Zero-point energy of ¹³³Cs¹⁴N from local energies

The ³Σ⁻ state of ¹³³Cs¹⁴N, not rotating and with electron spin ignored, is modelled in cm⁻¹ on the whole line by

H = −2.249 d²/dx² + V, V = 6990y² + 100y³ + 100y⁴, y = 1 − e⁻ˣ < 1.

Here x = 1.3(r − 2.781) for a bond length r in Å, and the reduced mass 12.668 u gives the kinetic coefficient K = 2.249. V was fitted to B3LYP/def2-TZVPP energies from 2.44 to 3.44 Å (rms error 2 cm⁻¹ about its unrounded minimum) and made to keep a single well outside that range; the rounded numbers define H.

Enclose the lowest eigenvalue E₀, and test the spectroscopic formulas for ¹³³Cs¹⁴N against it. All claims are about this model, not about experiment.

Bounds, including any figure marked "at least", are rounded outwards (lower ones down, upper ones up). Slacks and percentages come from the printed numbers.

Expanding, V = 6990(x² − 0.9857x³ + 0.5762x⁴ + …). Perturbation theory then gives levels Y₀₀ + ωₑ(v + ½) − ωₑxₑ(v + ½)², with ωₑ = 2√(2.249·6990) = 250.762916, ωₑxₑ = 2.153339 and Dunham's constant Y₀₀ = 0.007943.

A Morse curve D(y − η)² has levels (2v + 1)√(KD)(1 − η) − K(v + ½)². With D = 6967.6 and η = −0.0001, V minus that curve is about −6.968×10⁻⁵ − 1.394y + 22.4y² + 100y³ + 100y⁴, which is at least −0.02 (lowest at y = 0.026). So

E₀ ≥ √(2.249·6967.6)·1.0001 − 2.249/4 − 0.02 ≥ 124.61.

For A = d/dx + W(y), H = K A†A + U with U = V − KW² + K(1 − y)dW/dy, so E₀ ≥ min U. A linear W repeats the Morse comparison. A term wy² in W would cancel the 100y³ at w ≈ 0.399, and keeps U bounded below for |w| < √(100/2.249) = 6.67. Take

W = −0.49285 + 55.753y + 0.398y²,
U ≈ 124.8422 − 0.002852y − 1.693y² + 0.1908y³ + 99.64y⁴.

U has minima 124.8351 at y = −0.092 and 124.8349 at y = 0.092, so E₀ ≥ 124.834. That removes 93% of the Morse bound's slack. It is still 0.017 under the best upper bound below, 124.8509245. In an uncertified grid solution the discarded K⟨A†A⟩ accounts for under 10⁻⁵ cm⁻¹, and the rest is the mean of U above the bound.

From above, take φ = exp(−55.31x − 55.8e⁻ˣ). Integrating by parts, 111.6⟨yⁿ⁺¹⟩ = (0.98 − n)⟨yⁿ⟩ + n⟨yⁿ⁻¹⟩, so ⟨y⟩ = 0.008781, ⟨y²⟩ = 0.00895899976, ⟨y³⟩ = 7.5489×10⁻⁵ and ⟨y⁴⟩ = 0.000239467. The kinetic energy is 2.249·55.31/2, and

E₀ ≤ ⟨H⟩ ≈ 62.1960950 + 62.6234083 + 0.0075489 + 0.0239467, at most 124.850999.

The local energy Hφ/φ ≈ 124.954 − 2.51y − 12.58y² + 100y³ + 100y⁴ has variance σ² = 0.054281. Also V ≥ 6970(y + 0.0002)² − 0.1, which puts E₁ above 370.5. Temple's inequality, E₀ ≥ ⟨H⟩ − σ²/(E₁ − ⟨H⟩), then lowers ⟨H⟩ by 0.054281/(370.5 − 124.850999) ≈ 0.0002210, to E₀ ≥ 124.850777.

Now multiply φ by a polynomial F(y). Any positive ψ gives Barta's bound E₀ ≥ min Hψ/ψ, which is the factorization with W = −ψ′/ψ; a linear program chooses F for it. Temple's bound uses the F of lowest energy (Ritz's). Each slack is the distance below 124.8509245, relative to the anharmonic shift |E₀ − ωₑ/2| = 0.531.

degree ≤ | Barta | slack | Temple | slack | Ritz (upper) | time
0 | 108.63 | 3050% | 124.850777 | 0.028% | 124.850999 | 200 ms
2 | 124.70 | 28% | 124.850840 | 0.016% | 124.850969 | 400 ms
4 | 124.821 | 5.6% | 124.8509236 | 0.00017% | 124.8509246 | 500 ms
6 | 124.85016 | 0.14% | 124.8509243 | 3.8×10⁻⁵% | 124.8509245 | 700 ms
8 | 124.850906 | 0.0035% | 124.8509244 | 1.9×10⁻⁵% | 124.8509245 | 1.3 s

Barta's certificate for degree ≤ 6 is F = 1 + 0.0029805y + 0.023158y² − 0.1152y³ − 0.187y⁴ − 0.142y⁵. Its local energy dips to 124.850182 at y = −0.185, 124.850162 at y = −0.014 and 124.850165 at y = 0.144, while φ has an rms width of 0.094 in y. Sturm's theorem shows that neither F nor (H − 124.85016)(Fφ)/φ has a root with y ≤ 1.

Barta's bound passes Temple's for φ alone at degree 8. For ¹³³Cs¹⁴N the best enclosure is 124.8509244 ≤ E₀ ≤ 124.8509245 cm⁻¹. Hence ωₑ/2 = 125.381 is too high by at least 0.53, ωₑ/2 − ωₑxₑ/4 = 124.84312 is too low by at least 0.0078 and ωₑ/2 − ωₑxₑ/4 + Y₀₀ = 124.851066 is too high by at least 0.00014.

Gaps and ratios use the printed bounds unless stated. Intermediate decimals and uncertified values are each rounded from full precision. The final lower bound is the table's at degree 8, and the worked certificates are lower rungs.